Sturmian bounds for LiHe₂H₆¹²⁺ as a piece of the square lattice

Nuclei 1–9, of charges 2, 1, 1, 1, 3, 1, 1, 2, 1, are fixed in the xy plane at (0,0), (0,1), (1,1), (1,2), (2,1), (3,1), (3,2), (4,0) and (4,1), in units of 0.8. An electron in ℝ³, at distances r₁, …, r₉ from them, has H = −½Δ − 2/r₁ − 1/r₂ − 1/r₃ − 1/r₄ − 3/r₅ − 1/r₆ − 1/r₇ − 2/r₈ − 1/r₉ in atomic units. We enclose its ground energy E.

Bounds are rounded outwards (lower ones down, upper ones up), and the ratios Mv/v up for E's lower bound and down for its upper one. Gaps and percentages of −E come from the printed bounds.

The point group C₂v makes the sites within {1,8}, {2,9}, {3,6} and {4,7} equivalent. The table gives the distances Rᵢⱼ, the potential of the other charges Zⱼ, and ⟨H⟩ (rounded up) in each nucleus's own 1s orbital. Distances, overlaps and matrices are shown rounded, but used unrounded.
site | to 1,8 | to 2,9 | to 3,6 | to 4,7 | to 5 | Σ Zⱼ/Rᵢⱼ | 1s energy
1 | 3.2 | 0.8, 3.30 | 1.13, 2.53 | 1.79, 2.88 | 1.79 | 6.04 | −7.86
2 | 0.8, 3.30 | 3.2 | 0.8, 2.4 | 1.13, 2.53 | 1.6 | 8.24 | −6.95
3 | 1.13, 2.53 | 0.8, 2.4 | 1.6 | 0.8, 1.79 | 0.8 | 10.4 | −8.10
4 | 1.79, 2.88 | 1.13, 2.53 | 0.8, 1.79 | 1.6 | 1.13 | 8.18 | −7.22
5 | 1.79 (×2) | 1.6 (×2) | 0.8 (×2) | 1.13 (×2) | – | 7.75 | −12.1
Site 5 gives E ≤ −12.1, and merging all 13 units of charge gives E ≥ −84.5.

In the inner product of −½Δ + k²/2, k/rᵢ = Σₙ Pᵢₙ/n, where Pᵢₙ projects on the n² Sturmians of shell n about site i (hydrogen orbitals, all with exponent k). So H ≥ −k²/2 exactly when K = Σ ZᵢPᵢₙ/n is at most k (Birman–Schwinger). Past shell N, replacing 1/n by 1/(N+1) raises K and gives a lower bound on E, while replacing it by 0 gives an upper bound. As Σₙ Pᵢₙ = 1, either leaves a finite matrix.

For N = 1, K ≤ 6.5 + ½Σ ZᵢPᵢ₁, and that sum's nonzero eigenvalues are those of Mᵢⱼ = S(Rᵢⱼ)Zⱼ, with the overlap S(R) = (1+kR)e^(−kR). For a positive v, the top one lies between the least and greatest (Mv)ᵢ/vᵢ (Collatz–Wielandt). At k = 8.1, S(0.8) = 0.011, S(1.13) = 0.0011 and the rest are under 0.0005. Here are M, with its columns summed over equivalent sites, and a v:
M | 1,8 | 2,9 | 3,6 | 4,7 | 5 | v | Mv/v
1 | 2.000 | 0.011 | 0.001 | <0.001 | <0.001 | 1 | 2.013
2 | 0.023 | 1.000 | 0.011 | 0.001 | <0.001 | 1 | 1.036
3 | 0.002 | 0.011 | 1.000 | 0.011 | 0.034 | 1 | 1.060
4 | <0.001 | 0.001 | 0.011 | 1.000 | 0.003 | 1 | 1.016
5 | <0.001 | <0.001 | 0.023 | 0.002 | 3 | 1 | 3.026
So K ≤ 6.5 + 3.026/2 ≤ 8.1, and E ≥ −32.805.
For the upper bound, K ≥ Σ ZᵢPᵢ₁. At k = 3.2, S(0.8) = 0.275, S(1.13) = 0.124, S(1.6) = 0.037, S(1.79) = 0.022, S(2.4) = 0.0040, S(2.53) = 0.0028, S(2.88) = 0.0010 and the rest are under 0.0005. Here are M, with its columns summed over equivalent sites, and a v:
M | 1,8 | 2,9 | 3,6 | 4,7 | 5 | v | Mv/v
1 | 2.001 | 0.276 | 0.126 | 0.023 | 0.066 | 0 | –
2 | 0.551 | 1.000 | 0.279 | 0.126 | 0.110 | 0 | –
3 | 0.253 | 0.279 | 1.037 | 0.297 | 0.826 | 2 | 3.249
4 | 0.046 | 0.126 | 0.297 | 1.037 | 0.371 | 1 | 3.486
5 | 0.088 | 0.073 | 0.550 | 0.247 | 3 | 5 | 3.269
So K reaches 3.249 ≥ 3.2, and E ≤ −5.12.

More shells, with k tuned, give these bounds in interval arithmetic. Only functions invariant under C₂v are needed, as the ground state is positive.
N | functions | tail 13/(N+1) | lower | upper | gap/(−E) | time
1 | 5 | 13/2 | −32.1 | −5.3 | 220% | 20 ms
2 | 19 | 13/3 | −20.2 | −6.9 | 109% | 30 ms
3 | 47 | 13/4 | −15.7 | −8.5 | 59% | 20 ms
4 | 93 | 13/5 | −13.8 | −9.8 | 33% | 30 ms
6 | 258 | 13/7 | −12.7 | −11.5 | 9.8% | 70 ms
8 | 550 | 13/9 | −12.43 | −12.02 | 3.4% | 0.3 s
12 | 1659 | 1 | −12.33 | −12.20 | 1.1% | 4.2 s
From N = 8 to 12 the gap falls like N^−2.8. The upper bound passes site 5's −12.1 by N = 12. An uncertified Ritz calculation in 414 Gaussians gives −12.27.

A cut only misprices the weight beyond it. Here, uncertified, are the N = 12 trial state's weights ⟨Pᵢₙ⟩ in percent, the Gaussians' ⟨1/rᵢ⟩ = −∂E/∂Zᵢ, and the same derivative of the N = 2 lower bound.
site | n=1 | 2 | 3 | 4 | 5 | 6 | 7 | 8 | n>8 | ⟨1/rᵢ⟩ | at N=2
1 | 0.1 | 0.4 | 2.5 | 9.6 | 21.7 | 26.5 | 16.6 | 7.4 | 15.2 | 0.563 | 2.08
2 | 0.2 | 1.3 | 6.0 | 16.7 | 26.5 | 22.5 | 10.6 | 5.1 | 11.1 | 0.639 | 2.08
3 | 7.1 | 23.5 | 36.2 | 21.3 | 5.8 | 2.0 | 1.1 | 0.6 | 2.4 | 1.28 | 2.13
4 | 1.1 | 7.5 | 24.0 | 33.6 | 18.7 | 5.9 | 2.8 | 1.6 | 4.8 | 0.901 | 2.09
5 | 75.0 | 21.1 | 3.3 | 0.5 | 0.1 | <0.1 | <0.1 | <0.1 | <0.1 | 3.00 | 6.24
So ⟨−½Δ⟩ ≈ −12.27 + 4×0.563 + 2×0.639 + 2×1.28 + 2×0.901 + 3×3.00 ≈ 4.6. Cutting only some sites from 8 shells to 2 drops the lower bound from −12.43 to −15.33 for {1,8} (24% of −E), −13.62 for {2,9} (9.8%), −13.19 for {4,7} (6.2%), −12.82 for {3,6} (3.2%) and −12.44 for {5} (0.082%).

Changing the charge of {5}, at N = 8:
charge | E
0.75 | [−7.80, −7.68]
1.5 | [−8.838, −8.754]
2.25 | [−10.35, −10.18]
3 | [−12.43, −12.02]
3.75 | [−15.14, −14.29]
4.5 | [−18.5, −17.0]
E is concave in it, with slope −⟨1/r₅⟩. So the chords from 3 to 2.25 and 3.75 prove 2.2 ≤ ⟨1/r₅⟩ ≤ 4.16.